A Coulomb centre in an anisotropic trap

(a) A particle in three dimensions has H = p₁² + (1/4)p₂² + (9/4)p₃² − 2/r + x² + 4z², with ħ = 1 and momenta p₁, p₂, p₃ along x, y, z. Enclose its lowest energy E₀.
(b) As in (a), with H = p₁² + (1/4)p₂² + 4p₃² − 2/r + x² + 4z².

Bounds are rounded outwards (lower ones down, upper ones up). Gaps and percentages come from the rounded numbers as printed.

(a) Split the coefficient of pᵢ² as sᵢ² + tᵢ². Expanding Σ‖(sᵢ∂ᵢ + κxᵢ/r)ψ‖² ≥ 0 gives Σsᵢ²pᵢ² ≥ (κ/r)Σsᵢ(1 − xᵢ²/r²) − κ², and the last sum is at least that of the two smallest sᵢ, so κ can be set to cancel the Coulomb term. The rest of each kinetic term goes to the trap, as t²p² + w²x² ≥ tw.

All of the kinetic energy: s = (1, 1/2, 3/2) needs κ = 2/(1/2 + 1) = 4/3, so E₀ ≥ −16/9 > −1.78.

One share for all axes: s = (4/5, 2/5, 6/5) leaves t = (3/5, 3/10, 9/10), and needs κ = 2/(2/5 + 4/5) = 5/3, so E₀ ≥ −25/9 + 3/5 + 9/5 = −17/45 > −0.38.

A share for each axis: s = (12/13, 1/2, 9/10) leaves t = (5/13, 0, 6/5), and needs κ = 2/(1/2 + 9/10) = 10/7, so E₀ ≥ −100/49 + 5/13 + 12/5 = 2369/3185 > 0.74.

A radial state sees the averages over the axes, (7/6)(−∇² + V) with V = 10r²/7 − 12/(7r); call the bracket's lowest level ε. Take ψ = (1 + 5r/2)φ with φ = e^(−5r/2), so that ψ′/φ = −25r/4. Averaging over the normalized φ², ⟨rⁿ⁺¹⟩/⟨rⁿ⟩ = (n + 3)/5, so ⟨1/r⟩ = 5/2, ⟨r⟩ = 3/5, ⟨r²⟩ = 12/25, ⟨r³⟩ = 12/25 and ⟨r⁴⟩ = 72/125. Then
  norm = ⟨25r²/4 + 5r + 1⟩ = 3 + 3 + 1 = 7
  kinetic = ⟨625r²/16⟩ = 75/4
  potential = ⟨125r⁴/14 + 50r³/7 + 10r²/7 − 75r/7 − 60/7 − 12/(7r)⟩ = 36/7 + 24/7 + 24/35 − 45/7 − 60/7 − 30/7 = −351/35
and ε ≤ (75/4 − 351/35)/7 = 1221/980 < 1.25. Hence, from the unrounded value, E₀ ≤ (7/6)ε ≤ 407/280 < 1.46.

So 0.74 ≤ E₀ ≤ 1.46, a gap of 22% of the kinetic energy (3.29). Numerically (uncertified) E₀ ≈ 1.247. On the same scale the lower bounds −1.78, −0.38 and 0.74 miss it by 92%, 49% and 15%, and the upper by 6.5%.

(b) All of the kinetic energy: s = (1, 1/2, 2) needs κ = 2/(1/2 + 1) = 4/3, so E₀ ≥ −16/9 > −1.78.

One share for all axes: s = (4/5, 2/5, 8/5) leaves t = (3/5, 3/10, 6/5), and needs κ = 2/(2/5 + 4/5) = 5/3, so E₀ ≥ −25/9 + 3/5 + 12/5 = 2/9 > 0.22.

A share for each axis: s = (4/5, 1/2, 10/13) leaves t = (3/5, 0, 24/13), and needs κ = 2/(1/2 + 10/13) = 52/33, so E₀ ≥ −2704/1089 + 3/5 + 48/13 > 1.80.

A radial state sees the averages over the axes, (7/4)(−∇² + V) with V = 20r²/21 − 8/(7r); call the bracket's lowest level ε. The state ψ = e^(−a²r²/2) has ⟨rⁿ⁺²⟩/⟨rⁿ⟩ = (n + 3)/(2a²) and ⟨r⟩ = 2/(√π·a), and kinetic energy 3a²/2. So ⟨−∇² + V⟩ = 3a²/2 + 10/(7a²) − 16a/(7√π), which has a minimum near a = 1.12, and a = 7/6 gives ε ≤ 49/24 + 360/343 − 8/(3√π) < 1.59. Hence, from the unrounded value, E₀ ≤ (7/4)ε ≤ 25447/4704 − 14/(3√π) < 2.78.

So 1.80 ≤ E₀ ≤ 2.78, a gap of 27% of the kinetic energy (3.63). Numerically (uncertified) E₀ ≈ 2.466. On the same scale the lower bounds −1.78, 0.22 and 1.80 miss it by 117%, 62% and 18%, and the upper by 8.7%.